LiH³⁺ along a magnetic field of 2.4e10 T

Nuclei of charges 3 and 1 are fixed on the z axis at −0.015 and 0.015, at distances r₁ and r₂ from the electron. In atomic units the nonrelativistic electron has H = ½(p + A)² − 50000 − 3/r₁ − 1/r₂, with A = 50000(−y, x, 0), so B = 100000, and the lowest Landau level is at 0. In the 3D continuum, enclose E, the lowest level with L_z = 0.

Bounds, including those on constants and percentages, are rounded outwards (lower ones down, upper ones up), as are the least and greatest depths. Gaps and percentages come from the printed numbers.

A share 0.018 of p²/2 holds the united charge's level n = 1 at −8/0.018, and lowers the Landau level by 50000(1 − √0.982) ≈ 452, so E ≥ −897.

The Landau level n costs 100000n. Let Vₙ(z) be the attraction's element between levels 0 and n. A unit charge at the origin has V₀ = √50000·g, with ζ = √50000·|z| and g = √π exp(ζ²) erfc ζ. That peaks at √(50000π) ≤ 397, where (Vₙ/V₀)² = 1/4, 9/64 and 25/256 for n = 1, 2, 3, and falls as 1/|z| − 0.00001/|z|³. On n ≥ 1, a computed matrix norm gives 1/r ≤ 1.61n√B, so the attraction uses at most 4·1.61/√100000 ≤ 0.021 of those levels' cost. Completing the square on them puts E between the lowest levels of the 1D wells V₀ (of all the nuclei) and
  W = V₀ + Y/0.979,  Y = Σ Vₙχₙ over all n ≥ 1.
Freezing z gives χₙ = Vₙ/(100000n), and Schur's test allows the smoothed χₙ = (100000n + ½p_z²)⁻¹Vₙ. The table's Y is summed from unrounded Vₙ.
z | axial attraction | V₀ | V₁ | V₂ | frozen Y | smoothed Y
−0.015 | ∞ | 1220 | 595 | 450 | 6.2 | 3.1
0 | 267 | 256 | 9.45 | 0.93 | 9.0e-4 | 0.0012
0.015 | ∞ | 495 | 199 | 150 | 0.70 | 0.35
0.016 | 1100 | 409 | 123 | 78 | 0.20 | 0.16
0.017 | 594 | 348 | 79.5 | 42 | 0.076 | 0.077
0.019 | 338 | 269 | 36.8 | 14 | 0.015 | 0.020
0.023 | 204 | 189 | 11.1 | 2.3 | 0.0013 | 0.0020
0.035 | 110 | 109 | 1.33 | 0.070 | 1.8e-5 | 2.0e-5
0.095 | 39.8 | 39.7 | 0.0418 | 1.4e-4 | 1.7e-8 | 1.8e-8

A well of given area binds most as a delta function. With V₀ ≤ min(397, 1/distance) per unit charge, V₀'s part above 150 has area at most 8 ln(1588/150), and the frozen term adds 0.02, making 18.9 at most. So E ≥ −150 − 18.9²/2 ≥ −329.

The nodes of u″ = −q²u, q² = 2(depth + ε), count the levels below ε. Take ε = −267 with the frozen W's greatest depth in each step, and ε = −117 with V₀'s least. Start from u′/u = 18.2 and 15.3, for the depths 101 and 0 further left, and carry q and u′/u unrounded.
z | greatest | q | final u′/u | least | q | final u′/u
−0.05 to −0.03 | 215 | 10.2i | 14.9 | 100 | 5.83i | 12.2
−0.03 to −0.026 | 279 | 4.90 | 14.0 | 213 | 13.9 | 10.9
−0.026 to −0.021 | 444 | 18.8 | 11.4 | 278 | 17.9 | 8.84
−0.021 to −0.017 | 798 | 32.6 | 6.82 | 442 | 25.5 | 6.02
−0.017 to −0.015 | 1229 | 43.9 | 2.92 | 795 | 36.8 | 3.26
−0.015 to −0.014 | 1229 | 43.9 | 0.996 | 973 | 41.4 | 1.54
−0.014 to −0.011 | 977 | 37.7 | −3.27 | 581 | 30.5 | −1.24
−0.011 to −0.007 | 584 | 25.2 | −5.89 | 377 | 22.8 | −3.34
−0.007 to 0 | 378 | 14.9 | −7.78 | 255 | 16.6 | −5.41
0 to 0.012 | 324 | 10.7 | −10.1 | 238 | 15.6 | −8.94
0.012 to 0.016 | 496 | 21.4 | −12.4 | 322 | 20.2 | −11.0
0.016 to 0.022 | 410 | 16.9 | −15.3 | 203 | 13.1 | −12.9
0.022 to 0.04 | 205 | 11.1i | −18.0 | 93.6 | 6.84i | −15.6
Beyond 0.04 the depths 93.9 and 0 add a node if u′/u < −18.6 and −15.3. With 0 and 1 nodes, −267 ≤ E ≤ −117.

With fine steps, and χ₁ to χ_N smoothed and used in the trial f(z)(|0⟩ + Σχₙ|n⟩):
N | lower | upper | gap/binding | seconds
0 | −182.94 | −182.78 | 0.087% | 0.6
1 | −182.913 | −182.855 | 0.032% | 0.7
3 | −182.906 | −182.875 | 0.017% | 0.6
10 | −182.903 | −182.882 | 0.011% | 0.6
40 | −182.903 | −182.883 | 0.011% | 0.6
Relative gaps use the electron's binding energy at the best upper bound, 182.883, or about 4980 eV. The adiabatic approximation, which keeps V₀ alone, has its level between −182.797 and −182.782. So the fine steps account for a gap of at most 0.0083%, and that approximation misses between 0.047% and 0.067% of the binding. The binding energy is overstated 4.9 times by the shared kinetic energy and 1.80 times by the delta-well inequality.

The adiabatic state has ⟨V₀⟩ ≈ 260, ⟨z⟩ ≈ −0.0084 and √⟨z²⟩ ≈ 0.0460 (uncertified), and rms distance from the axis √(2/100000) ≈ 0.00447.

At spacing R the nuclei repel with 3/R:
R | E from | to | total from | to
0.0075 | −199.02 | −198.99 | 200.98 | 201.01
0.015 | −194.31 | −194.28 | 5.69 | 5.72
0.0225 | −188.67 | −188.64 | −55.34 | −55.30
0.03 | −182.91 | −182.88 | −82.91 | −82.88
0.045 | −172.32 | −172.30 | −105.66 | −105.63
0.06 | −163.58 | −163.55 | −113.58 | −113.55
0.12 | −144.03 | −144.00 | −119.03 | −119.00
These points don't bracket a minimum. A lone Li²⁺ with L_z = 0 has its lowest level between −130.61 and −130.59, below every total here.